Free energy of a spin-1/2 Heisenberg cluster of seven sites

Quantum spins a, b, c, d, e, f, g of size 1/2 have H = ΣJ S·S′ = 2 (a·b + a·d + b·c + c·d + f·g) + a·e + b·e + c·e + d·e + e·g. With ħ and Boltzmann's constant 1, bound F = −T ln Z at T = 1.

Bounds are rounded outwards (lower ones down, upper ones up), and the gaps between them come from the printed numbers.

There are 2⁷ = 128 states. With X = S(S + 1) = 3/4, the means mₙ of Hⁿ over them are m₁ = 0, m₂ = ΣJ²XX′/3 = (5×4×(3/4)² + 5×(3/4)²)/3 = 75/16 and, with four triangles, abe, ade, bce and cde, m₃ = (2/3)ΣΠ(JX) − ΣJ³XX′/6 = (2/3)(4×27/32) − (405/16)/6 = −63/32. Exact integer traces give the next ones as 15261/256, −20595/256, 4393959/4096, −23229549/8192.

Adding angular momenta, 2 b·(a + c) ≥ −2, 2 d·(a + c) ≥ −2, e·(a + b + c + d + g) ≥ −7/4 and 2 f·g ≥ −3/2, so H ≥ −29/4. Parallel spins give the ceiling 15/4.

Z/128 is the mean over the spectrum of φ(x) = exp(−x), whose derivatives alternate in sign. A Gauss, Radau or Lobatto rule replaces the spectrum by a few weighted nodes with the same first K moments. It fixes none, one or both of those two ends as nodes, and the others are the roots of an orthogonal polynomial. By Hermite's remainder it overestimates Z if it has a node at −29/4, and otherwise underestimates it.
K = 2: Radau gives (75/916) φ(−29/4) + (841/916) φ(75/116) ≈ 115.3 + 0.5, so F ≥ −9.604.
   Radau gives (3/4) φ(−5/4) + (1/4) φ(15/4) ≈ 2.618 + 0.006, so F ≤ −5.816.
K = 3: Lobatto gives 0.03138 φ(−29/4) + 0.7753 φ(−77/120) + 0.1933 φ(15/4) ≈ 44.19 + 1.47 + 0.005, so F ≥ −8.674.
   Gauss, from the roots of 400x² + 168x − 1875, gives 0.45173 φ(−2.3852) + 0.5483 φ(1.965) ≈ 4.906 + 0.077, so F ≤ −6.458.
K = 4: Radau, from the roots of 71728x² − 60976x − 277323, gives 0.01497 φ(−29/4) + 0.5696 φ(−1.587) + 0.4154 φ(2.437) ≈ 21.08 + 2.78 + 0.04, so F ≥ −8.026.
   Radau, from the roots of 5840x² + 18160x − 7741, gives 0.21819 φ(−3.4895) + 0.6440 φ(0.3799) + 0.1378 φ(15/4) ≈ 7.150 + 0.440 + 0.003, so F ≤ −6.879.
K = 5: Lobatto, from the roots of 670256x² + 1369888x − 1346797, gives 0.006185 φ(−29/4) + 0.30133 φ(−2.7694) + 0.5679 φ(0.7256) + 0.1246 φ(15/4) ≈ 8.71 + 4.81 + 0.27 + 0.003, so F ≥ −7.477.
   Gauss, from the roots of x³ + 1.2545x² − 12.191x − 3.9118, gives 0.14012 φ(−4.0353) + 0.6149 φ(−0.3133) + 0.2450 φ(3.094) ≈ 7.925 + 0.841 + 0.011, so F ≤ −7.024.
K = 6: Radau, from the roots of x³ − 0.080079x² − 11.056x + 1.2482, gives 0.003606 φ(−29/4) + 0.20817 φ(−3.3410) + 0.5902 φ(0.1129) + 0.1980 φ(3.308) ≈ 5.078 + 5.880 + 0.527 + 0.007, so F ≥ −7.294.
   Radau, from the roots of x³ + 4.8784x² − 0.92181x − 8.7153, gives 0.072278 φ(−4.6771) + 0.40744 φ(−1.4694) + 0.4087 φ(1.268) + 0.1116 φ(15/4) ≈ 7.767 + 1.771 + 0.115 + 0.003, so F ≤ −7.119.

Twenty traces took <0.01 s. Gaps are relative to −T ln 128 − F, which is 2.31 at the last row's midpoint, and K = 11 is skipped.
K | F ≥ | F ≤ | gap
6 | −7.294 | −7.119 | 7.6%
7 | −7.197 | −7.146 | 2.2%
8 | −7.168 | −7.154 | 0.61%
9 | −7.1606 | −7.1573 | 0.14%
10 | −7.15823 | −7.15772 | 0.022%
12 | −7.157840 | −7.157822 | 0.00078%
13 | −7.1578260 | −7.1578239 | 9.1×10⁻⁵%
For the lower bound at K = 6, the bond-by-bond floor −45/4 gives −7.938, and the floor −5.62 from a certified diagonalization gives −7.184.

The susceptibility has χT = tr M²e^(−H/T)/Z, with M = ΣSᶻ. The same rules bound that trace, on the spectrum weighted by M², and it is divided by the opposite bound on Z. The mean of M² over all states is ΣX/3 = 7/4, that of M²H is (2/9)ΣJXX′ = 15/8, and higher powers of H give 601/64, 165/8, 111107/1024, 539265/2048. With K = 12:
T | F ≥ | F ≤ | χT ≥ | χT ≤
4 | −20.010 | −20.009 | 1.322 | 1.323
2 | −10.917 | −10.916 | 0.981 | 0.982
1 | −7.158 | −7.157 | 0.545 | 0.546
1/2 | −6.059 | −6.053 | 0.280 | 0.290
1/4 | −6.02 | −5.78 | 0.09 | 0.97